The cost of spin 33/2 in Sr⁵⁺

In atomic units and in the continuum, 33 electrons around a fixed charge 38 have H = Σ (pᵢ²/2 − 38/rᵢ) + Σ 1/rᵢⱼ, with 528 pairs. E is the lowest energy, and E′ the lowest with 33 spins up and 0 down (total spin 33/2). Bound Δ = E′ − E.

Final and intermediate bounds are rounded outwards (lower ones down, upper ones up), with their coefficients rounded in the safe direction. Percentages come from the printed numbers.

1. Bare shells. Each spin has n² places at −722/n². Freely filled, the shells hold 2, 8, 18, 5. At spin 33/2 they hold 1, 4, 9, 16, 3 up. Without repulsion,
E ≥ −722·(2 + 8/4 + 18/9 + 5/16) = −36461/8 ≥ −4558,
E′ ≥ −722·(1 + 4/4 + 9/9 + 16/16 + 3/25) ≥ −2975.

2. Screened shells. Let v = δ/(e^(δr) − 1). Lowering the centrifugal 1/r² to v² + δv makes −38v solvable (Eckart), with levels −(38/n − nδ/2)²/2 for all ℓ < n. Once n²δ ≥ 76 a level counts as 0, which is higher. The two fillings give at least
S = −(38 − δ/2)² − 4(19 − δ)² − 9(38/3 − 3δ/2)² = −4332 + 532δ − 49δ²/2, if δ ≥ 19/4, which unbinds n = 4 and leaves 5 of the 33 at zero energy;
S′ = −(1/2)(38 − δ/2)² − 2(19 − δ)² − (9/2)(38/3 − 3δ/2)² − 8(19/2 − 2δ)² = −2888 + 570δ − 177δ²/4, if δ ≥ 3.04, which unbinds n = 5 and leaves 3 of the 33 at zero energy.
A cloud with potential Q(1/r − v) turns p²/2 − 38/r into Q/38 of the screened operator plus 1 − Q/38 of the bare one, and each is filled separately.

3. Onsager's inequality. The kernel (1 − e^(−μr))/r < 1/r is positive definite, and completing its square about a potential u(r)/r with u(0) = 0 gives Σ 1/rᵢⱼ ≥ Σ u(rᵢ)/rᵢ − ½∫(u′² + u″²/μ²)dr − 33μ/2. For u = Q(1 − rv) the integral term is Q²(δ + δ³/(5μ²))(15 − π²)/36, and (15 − π²)/36 < 1/7. Here and below, the rows show each energy's best Q from a scan of integers, and one other.
Q = 33, μ = 1.6δ: E ≥ (33/38)S − (5/38)·4558 − (1089/7 + 1089/(35·1.6²) + 33·1.6/2)δ ≥ −4362 + 267.8δ − 21.28δ², at least −3520 for δ = 6.3.
Q = 37, μ = 1.7δ: E ≥ (37/38)S − (1/38)·4558 − (1369/7 + 1369/(35·1.7²) + 33·1.7/2)δ ≥ −4338 + 280.8δ − 23.86δ², at least −3512 for δ = 5.9.
Q = 33, μ = 1.6δ: E′ ≥ (33/38)S′ − (5/38)·2975 − (1089/7 + 1089/(35·1.6²) + 33·1.6/2)δ ≥ −2900 + 300.8δ − 38.43δ², at least −2312 for δ = 3.9.
Q = 38, μ = 1.7δ: E′ ≥ S′ − (1444/7 + 1444/(35·1.7²) + 33·1.7/2)δ ≥ −2888 + 321.3δ − 44.25δ², at least −2305 for δ = 3.6.

4. Trial states. For this bound, take the fillings 1s² 2p⁶ 2s² 3d¹⁰ 3s² 3p⁶ 4f⁵ and 1s¹ 2p³ 2s¹ 3d⁵ 3s¹ 3p³ 4f⁷ 4s¹ 4p³ 4d⁵ 5g³, which needn't be the atom's own. Average over determinants and drop exchange. By Newton's theorem each pair repels by at most ⟨1/r⟩ of its later member, so each subshell sees a point charge Z* and can be hydrogenic. Within a nodeless one there is a further factor 1 − C(4n, 2n)/16ⁿ, at most 5/8 for 1s, 0.73 for 2p, 0.78 for 3d, 0.81 for 4f and 0.83 for 5g. Some combination of hydrogenic 3d and 4d is orthogonal to the 3d already chosen, and serves as 4d with energy at most −Z*²/32; likewise for 2s, 3s, 3p, 4s and 4p.
1s²: Z* = 38 − 5/16 = 37.6875, energy −2·37.6875²/2 ≤ −1420
2p⁶: Z* = 38 − 2 − 2.5·0.73 = 34.175, energy −6·34.175²/8 ≤ −875
2s²: Z* = 38 − 8 − 0.5 = 29.5, energy −2·29.5²/8 ≤ −217
3d¹⁰: Z* = 38 − 10 − 4.5·0.78 = 24.49, energy −10·24.49²/18 ≤ −333
3s²: Z* = 38 − 20 − 0.5 = 17.5, energy −2·17.5²/18 ≤ −34
3p⁶: Z* = 38 − 22 − 2.5 = 13.5, energy −6·13.5²/18 ≤ −60
4f⁵: Z* = 38 − 28 − 2·0.81 = 8.38, energy −5·8.38²/32 ≤ −10
The sum gives E ≤ −2949.
1s¹ (1↑, 0↓): Z* = 38, energy −38²/2 = −722
2p³ (3↑, 0↓): Z* = 38 − 1 − 0.73 = 36.27, energy −3·36.27²/8 ≤ −493
2s¹ (1↑, 0↓): Z* = 38 − 4 = 34, energy −34²/8 ≤ −144
3d⁵ (5↑, 0↓): Z* = 38 − 5 − 2·0.78 = 31.44, energy −5·31.44²/18 ≤ −274
3s¹ (1↑, 0↓): Z* = 38 − 10 = 28, energy −28²/18 ≤ −43
3p³ (3↑, 0↓): Z* = 38 − 11 − 1 = 26, energy −3·26²/18 ≤ −112
4f⁷ (7↑, 0↓): Z* = 38 − 14 − 3·0.81 = 21.57, energy −7·21.57²/32 ≤ −101
4s¹ (1↑, 0↓): Z* = 38 − 21 = 17, energy −17²/32 ≤ −9.0
4p³ (3↑, 0↓): Z* = 38 − 22 − 1 = 15, energy −3·15²/32 ≤ −21
4d⁵ (5↑, 0↓): Z* = 38 − 25 − 2 = 11, energy −5·11²/32 ≤ −18
5g³ (3↑, 0↓): Z* = 38 − 30 − 0.83 = 7.17, energy −3·7.17²/50 ≤ −3.0
The sum gives E′ ≤ −1940.

Result: Δ ≥ 2949 − 2305 = 644 and Δ ≤ 3512 − 1940 = 1572. So the ground state of Sr⁵⁺ has spin at most 31/2. The bare shells alone give Δ ≥ −26, so the proof needs the screening. The interval from 644 to 1572 is 58.6% as wide as the bare value of Δ, which step 1 puts at 4558 − 2975 = 1583. A numerical mean field gives −3125 and −2072, so Δ ≈ 1053 (uncertified).

Second case. The cost of spin 33/2 in Rn⁵³⁺. 33 electrons around a fixed charge 86 have H = Σ (pᵢ²/2 − 86/rᵢ) + Σ 1/rᵢⱼ, with 528 pairs.

1. Bare shells. Each spin has n² places at −3698/n². Freely filled, the shells hold 2, 8, 18, 5. At spin 33/2 they hold 1, 4, 9, 16, 3 up. Without repulsion,
E ≥ −3698·(2 + 8/4 + 18/9 + 5/16) = −186749/8 ≥ −23344,
E′ ≥ −3698·(1 + 4/4 + 9/9 + 16/16 + 3/25) ≥ −15236.

2. Screened shells. The two fillings give at least
S = −(86 − δ/2)² − 4(43 − δ)² − 9(86/3 − 3δ/2)² = −22188 + 1204δ − 49δ²/2, if δ ≥ 43/4, which unbinds n = 4 and leaves 5 of the 33 at zero energy;
S′ = −(1/2)(86 − δ/2)² − 2(43 − δ)² − (9/2)(86/3 − 3δ/2)² − 8(43/2 − 2δ)² = −14792 + 1290δ − 177δ²/4, if δ ≥ 6.88, which unbinds n = 5 and leaves 3 of the 33 at zero energy.

3. Onsager's inequality. The kernel (1 − e^(−μr))/r < 1/r is positive definite, and completing its square about a potential u(r)/r with u(0) = 0 gives Σ 1/rᵢⱼ ≥ Σ u(rᵢ)/rᵢ − ½∫(u′² + u″²/μ²)dr − 33μ/2.
Q = 33, μ = 1.6δ: E ≥ (33/86)S − (53/86)·23344 − (1089/7 + 1089/(35·1.6²) + 33·1.6/2)δ ≥ −22901 + 267.8δ − 9.402δ², at least −20995 for δ = 14.
Q = 37, μ = 1.7δ: E ≥ (37/86)S − (49/86)·23344 − (1369/7 + 1369/(35·1.7²) + 33·1.7/2)δ ≥ −22847 + 280.8δ − 10.55δ², at least −20980 for δ = 13.
Q = 33, μ = 1.6δ: E′ ≥ (33/86)S′ − (53/86)·15236 − (1089/7 + 1089/(35·1.6²) + 33·1.6/2)δ ≥ −15066 + 300.8δ − 16.98δ², at least −13734 for δ = 8.9.
Q = 37, μ = 1.7δ: E′ ≥ (37/86)S′ − (49/86)·15236 − (1369/7 + 1369/(35·1.7²) + 33·1.7/2)δ ≥ −15045 + 317.8δ − 19.04δ², at least −13719 for δ = 8.3.

4. Trial states.
1s²: Z* = 86 − 5/16 = 85.6875, energy −2·85.6875²/2 ≤ −7342
2p⁶: Z* = 86 − 2 − 2.5·0.73 = 82.175, energy −6·82.175²/8 ≤ −5064
2s²: Z* = 86 − 8 − 0.5 = 77.5, energy −2·77.5²/8 ≤ −1501
3d¹⁰: Z* = 86 − 10 − 4.5·0.78 = 72.49, energy −10·72.49²/18 ≤ −2919
3s²: Z* = 86 − 20 − 0.5 = 65.5, energy −2·65.5²/18 ≤ −476
3p⁶: Z* = 86 − 22 − 2.5 = 61.5, energy −6·61.5²/18 ≤ −1260
4f⁵: Z* = 86 − 28 − 2·0.81 = 56.38, energy −5·56.38²/32 ≤ −496
The sum gives E ≤ −19058.
1s¹ (1↑, 0↓): Z* = 86, energy −86²/2 = −3698
2p³ (3↑, 0↓): Z* = 86 − 1 − 0.73 = 84.27, energy −3·84.27²/8 ≤ −2663
2s¹ (1↑, 0↓): Z* = 86 − 4 = 82, energy −82²/8 ≤ −840
3d⁵ (5↑, 0↓): Z* = 86 − 5 − 2·0.78 = 79.44, energy −5·79.44²/18 ≤ −1752
3s¹ (1↑, 0↓): Z* = 86 − 10 = 76, energy −76²/18 ≤ −320
3p³ (3↑, 0↓): Z* = 86 − 11 − 1 = 74, energy −3·74²/18 ≤ −912
4f⁷ (7↑, 0↓): Z* = 86 − 14 − 3·0.81 = 69.57, energy −7·69.57²/32 ≤ −1058
4s¹ (1↑, 0↓): Z* = 86 − 21 = 65, energy −65²/32 ≤ −132
4p³ (3↑, 0↓): Z* = 86 − 22 − 1 = 63, energy −3·63²/32 ≤ −372
4d⁵ (5↑, 0↓): Z* = 86 − 25 − 2 = 59, energy −5·59²/32 ≤ −543
5g³ (3↑, 0↓): Z* = 86 − 30 − 0.83 = 55.17, energy −3·55.17²/50 ≤ −182
The sum gives E′ ≤ −12472.

Result: Δ ≥ 19058 − 13719 = 5339 and Δ ≤ 20980 − 12472 = 8508. So the ground state of Rn⁵³⁺ has spin at most 31/2. The bare shells already prove this, with Δ ≥ 3822. The interval from 5339 to 8508 is 39.1% as wide as the bare value of Δ, which step 1 puts at 23344 − 15236 = 8108. A numerical mean field gives −19730 and −12956, so Δ ≈ 6774 (uncertified).